The head of the 1 ← 0 band of ⁸⁷Rb¹⁹F

For the ¹Σ⁺ state of ⁸⁷Rb¹⁹F, let ρ = r/(2.344 Å) > 0 be the scaled bond length and z = 1 − 1/ρ. At rotational quantum number J, in cm⁻¹,

H_J = 0.1968(−d²/dρ² + J(J + 1)/ρ²) + V, V = 173200z² − 212000z³ − 77000z⁴ − 121000z⁵ + 4500000z⁶.

The constant B = 0.1968 belongs to the reduced mass 15.59 u. V was fitted to CCSD(T)/def2-TZVPP energies from 2.08 to 2.79 Å (rms error 1 cm⁻¹ about its unrounded minimum) and made to keep a single well outside that range; the rounded numbers define H_J.

Its eigenvalues are E(v, J), v = 0, 1, …. The R branch has lines R(J) = E(1, J + 1) − E(0, J). Find a J at which they stop rising and turn back, and prove it. All claims are about this model, not about experiment.

Bounds, including derived ones, are rounded outwards (lower ones down, upper ones up). Widths come from the rounded bounds, not all of which are printed.

An uncertified grid solution has rotational constants B₀ = 0.196098 and B₁ = 0.194694. With m = J + 1 the lines are then near 365.30 + 0.390792m − 0.001404m², highest at J ≈ 138.2. The centrifugal term −4Dm³, with D = 0.1968²/173200 = 2.24×10⁻⁷, moves this to 123.4, and the grid's own lines peak at J = 122. A proof needs opposite signs for

R(122) − R(121) = E(1, 123) − E(1, 122) − E(0, 122) + E(0, 121),
R(123) − R(122) = E(1, 124) − E(1, 123) − E(0, 123) + E(0, 122).

Upper bounds alone decide neither. Sharp lower bounds up to v = 1 need a rough one on v = 2. Sturm's theorem gives V ≥ 127000(z + 0.004)² − 8 on z < 1. This Kratzer potential has the exact levels 127000·1.004²·(1 − g/n²) − 8, with g = 127000/0.1968 = 645325.203 and n = v + ½ + √(g + (J + ½)²). Hence E(2, 121) ≥ 3621.6 (n = 814.957662), E(2, 122) ≥ 3667.5 (n = 815.107810), E(2, 123) ≥ 3713.6 (n = 815.259161) and E(2, 124) ≥ 3760.1 (n = 815.411713).

At J = 123, the 2 functions ρ^(909.9 + k) exp(−890ρ), k = 0, 1, have Ritz values θ = 3122.757, 3466.606, rounded up. The residuals (H − θᵢ)φᵢ of the Ritz vectors have the Gram matrix

G ≈ [42.83, −18.33; −18.33, 163.7].

The distances to 3713.6 are d = 590.8, 247.0. Lehmann's lower bounds are the eigenvalues of the matrix form of Temple's formula,

θᵢδᵢⱼ − Gᵢⱼ/√(dᵢdⱼ) ≈ [3122.684, 0.048; 0.048, 3465.943],

namely E(0, 123) ≥ 3122.683 and E(1, 123) ≥ 3465.943.

The table's first two rows take their upper bounds from ρ^909.9 to ρ^910.9, times exp(−890ρ), and each later row adds one power at either end. Widths of enclosures are relative to 2B = 0.3936, the spacing of lines near the band's origin. Bounds that are not printed are kept to 7 decimals. Lehmann's times leave out optimizing the Kratzer potential and the exponents.

lower bounds | width of E(0, 123) | width of E(1, 123) | R(122) − R(121) | R(123) − R(122) | time
Kratzer | 5380% | 14800% | [−80, 80] | [−80, 80] | 200 ms
Lehmann, 2 functions | 19% | 168% | [−0.8, 0.8] | [−0.8, 0.8] | 20 ms
Lehmann, 4 functions | 0.20% | 163% | [−0.7, 0.7] | [−0.7, 0.7] | 30 ms
Lehmann, 6 functions | 0.012% | 0.19% | [0.0002, 0.0019] | [−0.0034, −0.0017] | 30 ms
Lehmann, 8 functions | 5.1×10⁻⁵% | 0.0029% | [0.001037, 0.001058] | [−0.002572, −0.002545] | 30 ms
Lehmann, 10 functions | 2.5×10⁻⁵% | 0.00010% | [0.0010480, 0.0010491] | [−0.0025578, −0.0025567] | 40 ms

Both signs are first decided with 6 functions. The last row gives

J | E(0, J) | E(1, J + 1) | R(J)
121 | [3029.9425844, 3029.9425845] | [3420.2373073, 3420.2373078] | [390.2947228, 390.2947234]
122 | [3076.1532120, 3076.1532121] | [3466.4489835, 3466.4489839] | [390.2957714, 390.2957719]
123 | [3122.7152419, 3122.7152420] | [3513.0084561, 3513.0084566] | [390.2932141, 390.2932147]

So the R branch of ⁸⁷Rb¹⁹F turns back at J = 122, about 25.0 cm⁻¹ above the band's origin. The rigid estimate 138.2 is 16 lines too late, and the corrected one, 123.4, is 1 line too late.

Gaps and ratios use the printed bounds unless stated. Intermediate decimals and uncertified values are each rounded from full precision, but the formula for the lines and both estimates of J use the printed constants.